Temple and Lehmann bounds for a sum of inverse powers in the g wave

In the continuum in three dimensions, H = −∇² + V(r) (ħ = 1, mass ½), with V(r) = −4/√r + 6/r. Bound the lowest level E with ℓ = 4, using N-term polynomials in r times r⁵ e^(−0.25r) or in r² times r⁵ e^(−0.006r²) as reduced radial functions. Errors are relative to the binding energy.

Bounds are rounded outwards (lower ones down, upper ones up), and Temple's parameter ρ is rounded down. Errors and the gap come from the printed numbers.

Temple's bound, E ≥ ⟨H⟩ − σ²/(ρ − ⟨H⟩) with σ² = ⟨H²⟩ − ⟨H⟩², follows from (H − E)(H − ρ) ≥ 0. It needs a ρ above ⟨H⟩ and no higher than the rest of this sector's spectrum. Interval arithmetic shows V + 20/r² ≥ −0.42739 + 0.0248807376/sinh²(0.036r) − 0.25733376 sech²(0.036r). That Pöschl–Teller potential, a constant plus α²s(s − 1)/sinh²(αr) − α²b(b + 1) sech²(αr) with α = 0.036, s = 4.91 and b = 13.6, adds −α²(b − s − 2n)² to that constant for n nodes. It therefore has its second level at −0.42739 − (0.036·6.69)² ≈ −0.48539, so take ρ = −0.486. For reference, node counting gives −0.523864633 < E < −0.523864631. The tables give the N-term Ritz upper bound, that state's variance and Temple bound, and Lehmann's lower bound. Brackets give errors from the middle of the node count's interval.

For u = r⁵ e^(−0.25r), Hu/u = 8.5/r − 4/√r − 0.0625. ⟨1/r⟩ = 1/20 = 0.05 and ⟨1/√r⟩ = 46189√2 √π/524288 ≈ 0.2208302562, so ⟨H⟩ ≈ −0.520821025. The square is 72.25/r² − 68/r^(3/2) + 14.9375/r + 0.5/√r + 0.00390625, so ⟨H²⟩ ≈ 0.20069444 − 0.79033986 + 0.74687500 + 0.11041513 + 0.00390625 ≈ 0.27155096 and σ² ≈ 0.00029642. Temple subtracts 0.00029642/0.034821 ≈ 0.008513.
With u normalized and ru added, the matrices of 1, H and H² are S ≈ [[1, 22], [22, 528]], H ≈ [[−0.520821, −11.4247], [−11.4247, −271.644]] and G ≈ [[0.271551, 5.93783], [5.93783, 139.942]]. From the unrounded entries, Ritz's equation is λ² + 0.9988393λ + 0.2489367 ≈ 0. Lehmann's bound, the best Temple bound in the span, is the root below ρ of det(G − ρH − λ(H − ρS)), here λ² + 0.883325λ + 0.187832 ≈ 0.
N | Ritz | its σ² | its Temple bound | Lehmann
1 | −0.5208 (0.59%) | 0.000296 | −0.5294 (1.1%) | −0.5294 (1.1%)
2 | −0.5214 (0.47%) | 0.000387 | −0.5324 (1.6%) | −0.5268 (0.56%)
3 | −0.52307 (0.15%) | 0.0000906 | −0.5256 (0.33%) | −0.52418 (0.060%)
4 | −0.523798 (0.013%) | 0.0000163 | −0.52423 (0.070%) | −0.52407 (0.039%)
6 | −0.523841 (0.0045%) | 6.78×10⁻⁶ | −0.52403 (0.032%) | −0.523913 (0.0092%)
8 | −0.52386420 (0.000082%) | 3.45×10⁻⁷ | −0.5238734 (0.0017%) | −0.5238695 (0.00093%)
At N = 8 (70 ms), the Ritz state's innermost 1% of probability carries 86% of σ², and its outermost 1% carries 3%. The node count's ρ = −0.4844 would take Lehmann's bound to −0.5238663 (0.00032%).

For u = r⁵ e^(−0.006r²), Hu/u = 6/r − 4/√r + 0.132 − 0.000144r². ⟨1/r⟩ = 128√30/(7875√π) ≈ 0.05022791, ⟨1/√r⟩ ≈ 0.2226509 and ⟨r²⟩ = 1375/3 ≈ 458.3333, so ⟨H⟩ ≈ −0.52323614. The square is 36/r² − 48/r^(3/2) + 17.584/r − 1.056/√r + 0.017424 − 0.001728r + 0.001152r^(3/2) − 0.000038016r² + 0.000000020736r⁴, so ⟨H²⟩ ≈ 0.09600000 − 0.55146439 + 0.88320755 − 0.23511935 + 0.01742400 − 0.03616409 + 0.11221605 − 0.01742400 + 0.00514800 ≈ 0.27382377 and σ² ≈ 0.00004771. Temple subtracts 0.00004771/0.03724 ≈ 0.001281.
Adding r²u gives S ≈ [[1, 458.333], [458.333, 248264]], H ≈ [[−0.523236, −239.319], [−239.319, −127892]] and G ≈ [[0.273824, 125.004], [125.004, 65963.6]]. From the unrounded entries, Ritz's equation is λ² + 1.0058093λ + 0.25249325 ≈ 0. Lehmann's is λ² + 0.9770980λ + 0.2373889 ≈ 0.
N | Ritz | its σ² | its Temple bound | Lehmann
1 | −0.52323 (0.12%) | 0.0000477 | −0.52452 (0.13%) | −0.52452 (0.13%)
2 | −0.523394 (0.090%) | 0.0000407 | −0.52449 (0.12%) | −0.52449 (0.12%)
3 | −0.5238439 (0.0040%) | 3.83×10⁻⁶ | −0.523946 (0.016%) | −0.523922 (0.011%)
4 | −0.5238555 (0.0017%) | 2.11×10⁻⁶ | −0.523912 (0.0090%) | −0.523909 (0.0085%)
6 | −0.5238626 (0.00039%) | 1.00×10⁻⁶ | −0.523890 (0.0048%) | −0.523889 (0.0047%)
8 | −0.5238630 (0.00031%) | 8.60×10⁻⁷ | −0.523886 (0.0041%) | −0.523885 (0.0039%)
At N = 8 (0.1 s), the Ritz state's innermost 1% of probability carries 78% of σ², and its outermost 1% carries 2%.

With ρ = −0.486, the tables give at best −0.5238695 ≤ E ≤ −0.52386420, a gap of 0.0010%.